Bounds on the magnetization curve of the spin-1/2 Heisenberg antiferromagnet on a partly diamond-decorated star lattice, J = (1/8, 1/8, 1)

Spins 1/2 sit on the infinite star lattice with each bond of one kind replaced by a bonded pair of sites, each joined to both its ends. Its 2D cell has twelve sites (A1 to A6, B1 to B6), and A5(−1,0) is A5 shifted by (−1,0) cells. Each cell's 21 bonds form three symmetry classes:
class 1, J₁ = 1/8: A1–A2, A1–A3, A2–A3, A4–A5(−1,0), A4–A6(−1,1), A5–A6(0,1) (original bonds, making triangles)
class 2, J₂ = 1/8: A1–B5, A1–B6, A2–B1, A2–B2, A3–B3, A3–B4, A4–B3, A4–B4, A5–B1, A5–B2, A6–B5, A6–B6 (making squares)
class 3, J₃ = 1: B1–B2, B3–B4, B5–B6 (making dimers)
H = Σ J Sᵢ·Sⱼ − h Σ Sᶻᵢ counts each bond once, with ħ = 1. Bound the ground-state energy per site e at every h ≥ 0, and the field h* at which all spins become polarized.

Decimal bounds are rounded outwards (lower ones down, upper ones up), the cone's coefficient of sin²θ up and its highest h down. Nonzero gaps and the trial energy's size come from the rounded bounds.

Let c₁, c₂, c₃ be the mean of ⟨S·S⟩ over each class, and m that of ⟨Sᶻ⟩, which by site letter is m = (1/2)m(A) + (1/2)m(B). Then e = (1/16)c₁ + (1/8)c₂ + (1/4)c₃ − hm. A piece with total spin T has Tᶻ ≤ T, so any rising line under its levels, plotted against T, is an operator inequality in Tᶻ. Averaged over the piece's symmetry copies, it holds for these means in any state. S₁, S₂, … are a piece's spins as listed, and a sum of spins shares its letter with its quantum number.

The bond A1–A2 has levels −3/4, 1/4 at T = 0, 1, so c₁ ≥ max[−3/4, 2m(A) − 3/4].
The bond A1–B5 likewise gives c₂ ≥ max[−3/4, m(A) + m(B) − 3/4].
The bond B1–B2 likewise gives c₃ ≥ max[−3/4, 2m(B) − 3/4].
(a) On the triangle {A5, B1, B2}, T = S₁+S₂+S₃ gives S₁·S₂ + S₁·S₃ + S₂·S₃ = (1/2)T(T+1) − 9/8. Its lowest level for each T is −3/4, 3/4 at T = 1/2, 3/2, and Tᶻ averages to m(A) + 2m(B). So
  2c₂ + c₃ ≥ max[−3/4, (3/2)m(A) + 3m(B) − 3/2].
(b) The triangle {A1, A2, A3} has the levels of (a), and Tᶻ averages to 3m(A). So
  3c₁ ≥ max[−3/4, (9/2)m(A) − 3/2].

Minimizing e under these, with c₁ ≤ 1/4, c₂ ≤ 1/4, c₃ ≤ 1/4, |m(A)| ≤ 1/2 and |m(B)| ≤ 1/2, gives a broken line:
h | optimal c₁, c₂, c₃ | optimal m(A), m(B) | e ≥
0 to 3/16 | −1/4, 0, −3/4 | 1/6, 0 | −13/64 − (1/12)h
3/16 to 9/8 | 1/4, 0, −3/4 | 1/2, 0 | −11/64 − (1/4)h
above 9/8 | 1/4, 1/4, 1/4 | 1/2, 1/2 | 7/64 − (1/2)h
As e is concave in h, and its slope is at least −1/2, only the corners need proof, each by a positive combination of the inequalities:
  h = 0: e = (3/16)c₃ + (1/16)(2c₂ + c₃) + (1/16)c₁ ≥ −9/64 − 3/64 − 1/64 = −13/64
  h = 3/16: e = (9/64)c₃ + (3/64)(c₃ − 2m(B)) + (1/16)(2c₂ + c₃) + (1/32)(2c₁ − 3m(A)) ≥ −27/256 − 9/256 − 3/64 − 1/32 = −7/32
  h = 9/8: e = (11/32)(−m(A)) + (1/16)(c₁ − 2m(A)) + (3/16)(c₃ − 2m(B)) + (1/32)(4c₂ + 2c₃ − 3m(A) − 6m(B)) ≥ −11/64 − 3/64 − 9/64 − 3/32 = −29/64

Trial states give upper bounds. In the cone state the spins have azimuth 0° at A1, 120° at A2, 240° at A3, 240° at A4, 105° at A5, 15° at A6, 210° at B1, 15° at B2, 345° at B3, 150° at B4, 285° at B5, 120° at B6, advancing by 345° and 330° per cell along the axes, and one polar angle θ. So e ≤ −0.0721 sin²θ + (7/64) cos²θ − (1/2)h cos θ, which is least at cos θ ≈ 1.378 h, up to 1.
State 1 has each class-3 bond at its lowest level with T = Tᶻ = 0, and the other spins up: c₁ = 1/4, c₂ = 0, c₃ = −3/4 and m = 1/4, so e ≤ −11/64 − (1/4)h.
State 2 has all spins up: c₁ = 1/4, c₂ = 1/4, c₃ = 1/4 and m = 1/2, so e ≤ 7/64 − (1/2)h.

The pieces are added one at a time below. Gaps are relative to 0.171, the size of the trial energy at h = 0. The last column is what the inequalities allow once e is at most the trial energy, before that is rounded.
h | e ≥ from bonds | with (a) | with (b) | e ≤ | gap | m over its saturated value
0 | −0.329 | −0.235 | −0.204 | −0.171 (state 1) | 19% | ≤ 0.50
0.2 | −0.329 | −0.235 | −0.222 | −0.221 (state 1) | 0% (both are −71/320) | 1/2
0.4 | −0.329 | −0.272 | −0.272 | −0.271 (state 1) | 0% (both are −87/320) | 1/2
0.6 | −0.354 | −0.322 | −0.322 | −0.321 (state 1) | 0% (both are −103/320) | 1/2
0.8 | −0.404 | −0.372 | −0.372 | −0.371 (state 1) | 0% (both are −119/320) | 1/2
1 | −0.454 | −0.422 | −0.422 | −0.421 (state 1) | 0% (both are −27/64) | 1/2

For 3/16 < h < 9/8 the lower bound meets state 1, which proves a magnetization plateau at m = 1/4, or 1/2 of saturation. Above h = 9/8 the lower bound equals the polarized state's energy, so h* ≤ 9/8 = 1.125. The cone is lower than that state up to h = 0.725. Small tilts εu, with u = 0, 0, 0, 0, 0, 0, 1, −1, 0, 0, 0, 0 on A1, A2, A3, A4, A5, A6, B1, B2, B3, B4, B5, B6, do better. As Σ(uᵢ − uⱼ)² is 0, 4 and 4 by class, they change a cell's energy by ε²/2 times hΣSᵢuᵢ² − ΣJSᵢSⱼ(uᵢ − uⱼ)² = h − 9/8, which is negative for h < 9/8. So h* = 9/8 exactly.